Weighted clusters for a compass–Heisenberg-type model on the trellis lattice, K = (1, 1, 1), J = −0.2

Spins 1/2 with Pauli matrices σ = (X, Y, Z) sit on the infinite trellis lattice (3³.4²). Its 2D cell has two sites (A1, A2), and A1(1,0) is A1 shifted by (1,0) cells. Each cell's five bonds form three symmetry classes:
class 1, K₁ = 1: x-bond A1–A1(1,0); y-bond A2–A2(1,0) (making chains)
class 2, K₂ = 1: x-bond A1–A2(1,0); y-bond A1–A2 (making chains)
class 3, K₃ = 1: z-bond A1–A2(0,1) (making dimers)
H = Σ K σᵞᵢσᵞⱼ + J Σ σᵢ·σⱼ counts each bond once, with J = −0.2. Here γ is the bond's own axis. Bound the ground-state energy per site, e.

Bounds are rounded outwards (lower ones down, upper ones up). Unless stated otherwise, gaps and percentages come from the printed numbers.

Let k₁, k₂, k₃ be the means of ⟨σᵞσᵞ⟩ over each class and c₁, c₂, c₃ those of ⟨σ·σ⟩ over each class. Then e = k₁ + k₂ + 0.5 k₃ − 0.2 c₁ − 0.2 c₂ − 0.1 c₃. A symmetry that permutes the bonds' axes permutes X, Y and Z with them, by a rotation that includes time reversal if the permutation is odd. One bond is diagonal in Bell states, with levels −0.4, −1.2, 0.8, 0.8. Term by term, e ≥ −(5/2) × 1.2 = −3.0000.

Any state bounds e from above. These repeat a unit along the given cell vectors, perhaps with commuting or disjoint gates on top, so that interval arithmetic can evaluate them on the infinite lattice.
optimized unit | repeated by | e ≤
16 unentangled spins | (4,0) (2,−2) | −1.0810
16 spins with 40 commuting gates exp(−iθSᶻSᶻ), one a bond, in local axes | (4,0) (2,−2) | −1.1912
one 16-site cluster | (4,0) (2,−2) | −1.1632
two 12-site clusters joined by six 4-site gates | (4,−2) (2,2) | −1.1957

For Anderson's cluster bound, spread one cell's total couplings, 2 for k₁, 2 for k₂, 1 for k₃, −0.4 for c₁, −0.4 for c₂ and −0.2 for c₃, over the matching terms in a cluster, to make an operator W. Averaged over its symmetry copies, ⟨W⟩ = 2e in the ground state, so e ≥ λ/2 for its lowest eigenvalue λ. The weights can be tuned, and other terms added with weights that cancel over equivalent places, since neither changes that average. These are four of 34 clusters tried with tuned weights, each the best trade-off of bound and simplicity in its size range, except III, picked as a weaker contrast:
I, A1 with its five neighbours: A1, A2, A2(1,0), A1(−1,0), A1(1,0), A2(0,1)
II, A1 with its five neighbours and two further sites: A1, A2, A2(1,0), A1(−1,0), A1(1,0), A2(0,1), A2(−1,1), A2(−1,0)
III, a square with four of its ten neighbours: A1, A1(1,0), A2(1,1), A2(0,1), A1(0,1), A2(1,0), A2, A1(−1,1)
IV, A1 with its five neighbours and five further sites: A1, A2, A2(1,0), A1(−1,0), A1(1,0), A2(0,1), A2(−1,1), A2(1,1), A1(−1,1), A1(0,1), A2(−1,0)

The table has certified lower bounds on e, with the number of free weights in brackets. The gap is from a row's best bound to the best trial state's energy, relative to that energy's magnitude, 1.1957.
cluster | sites | bonds by class | equal weights | tuned weights | added pair terms | added four-site terms | gap | seconds
I | 6 | 3+4+1 | −1.5295 | −1.3843 (10) | −1.3412 (27) | −1.3355 (48) | 12% | 0.3
II | 8 | 5+5+2 | −1.4637 | −1.3196 (18) | −1.2953 (58) | not run | 8.3% | 0.8
III | 8 | 4+6+2 | −1.4952 | −1.3744 (8) | −1.3686 (20) | not run | 14% | 0.3
IV | 11 | 7+9+3 | −1.3706 | −1.2796 (32) | −1.2636 (135) | not run | 5.7% | 37
On IV, tuned weights close 52% of the gap from −1.3706 and added pair terms 9.1%.

Number the sites of III from 1 to 8. Each row's terms share its weight evenly.
for | terms | equal weight | mean in a ground state of that W | tuned weight
k₁ | 1–2, 3–4 | 1 | −0.379 | 1.78
k₁ | 5–8, 6–7 | 1 | −0.877 | 0.22
k₂ | 1–6, 4–5 | 2/3 | −0.296 | 0.7
k₂ | 1–7, 4–8 | 2/3 | −0.477 | 0.66
k₂ | 2–6, 3–5 | 2/3 | −0.420 | 0.64
k₃ | 1–4 | 0.5 | −0.642 | 0.64
k₃ | 2–3 | 0.5 | −0.714 | 0.36
c₁ | 1–2, 3–4 | −0.2 | −0.212 | −0.37
c₁ | 5–8, 6–7 | −0.2 | 0.493 | −0.03
c₂ | 1–6, 4–5 | −2/15 | 0.542 | −0.4
c₂ | 1–7, 4–8 | −2/15 | −0.239 | −0.17
c₂ | 2–6, 3–5 | −2/15 | 0.181 | 0.17
c₃ | 1–4 | −0.1 | 0.667 | −0.15
c₃ | 2–3 | −0.1 | 0.732 | −0.05
Equal weights let k₁ be −0.877 on 5–8 but −0.379 on the equivalent 1–2. Tuning gives these two terms the weights 0.11 and 0.89, and both means become −0.650 in a mixture of the tuned W's lowest states. With these rounded weights, interval Cholesky factorization proves W ≥ −2.7491, so e ≥ −1.3746. The table's −1.3744 comes from a separate certificate, with the weights tuned to seven decimals.

That optimum still tells apart operators that the lattice makes equivalent. Added terms equalize the sets (a), (b) and (c) in turn, each the best of up to four tried, using four of the twelve further free weights.
set | added terms | mean just before its turn | weight
(a) | X₄X₅, Y₁Y₆ | 0.294 | −0.43
(a) | X₁X₇, Y₄Y₈ | 0.258 | −0.24
(a) | X₂X₆, Y₃Y₅ | 0.306 | 0.67
(b) | Z₁Z₂, Z₃Z₄ | 0.654 | −0.34
(b) | Z₆Z₇, Z₅Z₈ | 0.666 | 0.34
(c) | X₄X₇, Y₁Y₈ | 0.098 | 0.04
(c) | X₃X₆, Y₂Y₅ | 0.068 | −0.04
The 14 earlier weights are now 1.68, 0.32, 0.66, 0.33, 1.01, 0.67, 0.33, −0.14, −0.26, −0.07, −0.1, −0.23, −0.11, −0.09. With this rounding, W ≥ −2.7380, so e ≥ −1.3690, a gain of 0.0056. With unrounded weights, the three steps bring 68.2%, 26.4% and 5.4% of the gain. The table's −1.3686 comes from a separate certificate, with all 20 free weights tuned to seven decimals.

The best lower bound is the table's entry for IV with added pair terms, whose certificate isn't printed. So −1.2636 ≤ e ≤ −1.1957, which is 0.1147 to 0.1826 below the unentangled state's −1.0810. Diagonalizing 16 sites with periods (4,0) (2,−2) gives an uncertified −1.2256.
uncertified mean | optimum of cluster IV | best trial state | difference × coefficient in e
k₁ | −0.5615 | −0.6818 | −0.1203
k₂ | −0.4021 | −0.4393 | −0.0372
k₃ | −0.4505 | −0.2473 | 0.1016
c₁ | −0.1774 | −0.7808 | 0.1207
c₂ | 0.4136 | 0.1754 | 0.0476
c₃ | 0.2742 | 0.7203 | −0.0446
The last column adds up to 0.0678, which differs from cluster IV's gap of 0.0679 owing to rounding.

Retuning cluster IV, without added terms, at other values of J gives these bounds, beside some of its uncertified means:
J | e ≥ | c₁ | c₂ | c₃
−0.8 | −2.0259 | 0.85 | 0.85 | −0.23
−0.6 | −1.7186 | 0.75 | 0.81 | −0.21
−0.4 | −1.4526 | 0.52 | 0.71 | −0.10
0 | −1.3621 | −1.37 | 0.13 | −0.30
0.2 | −1.7449 | −1.44 | −0.01 | −1.35
0.6 | −2.6696 | −1.51 | −0.17 | −1.52
Used as a trial state at another J, the original ground state has energy e + (c₁ + c₂ + 0.5 c₃)(J + 0.2), which can't be below that row's bound. Since e ≤ −1.1957, J = 0 gives c₁ + c₂ + 0.5 c₃ ≥ (−1.3621 + 1.1957)/0.2 ≥ −0.832 and J = −0.4 gives c₁ + c₂ + 0.5 c₃ ≤ (−1.4526 + 1.1957)/(−0.2) ≤ 1.285.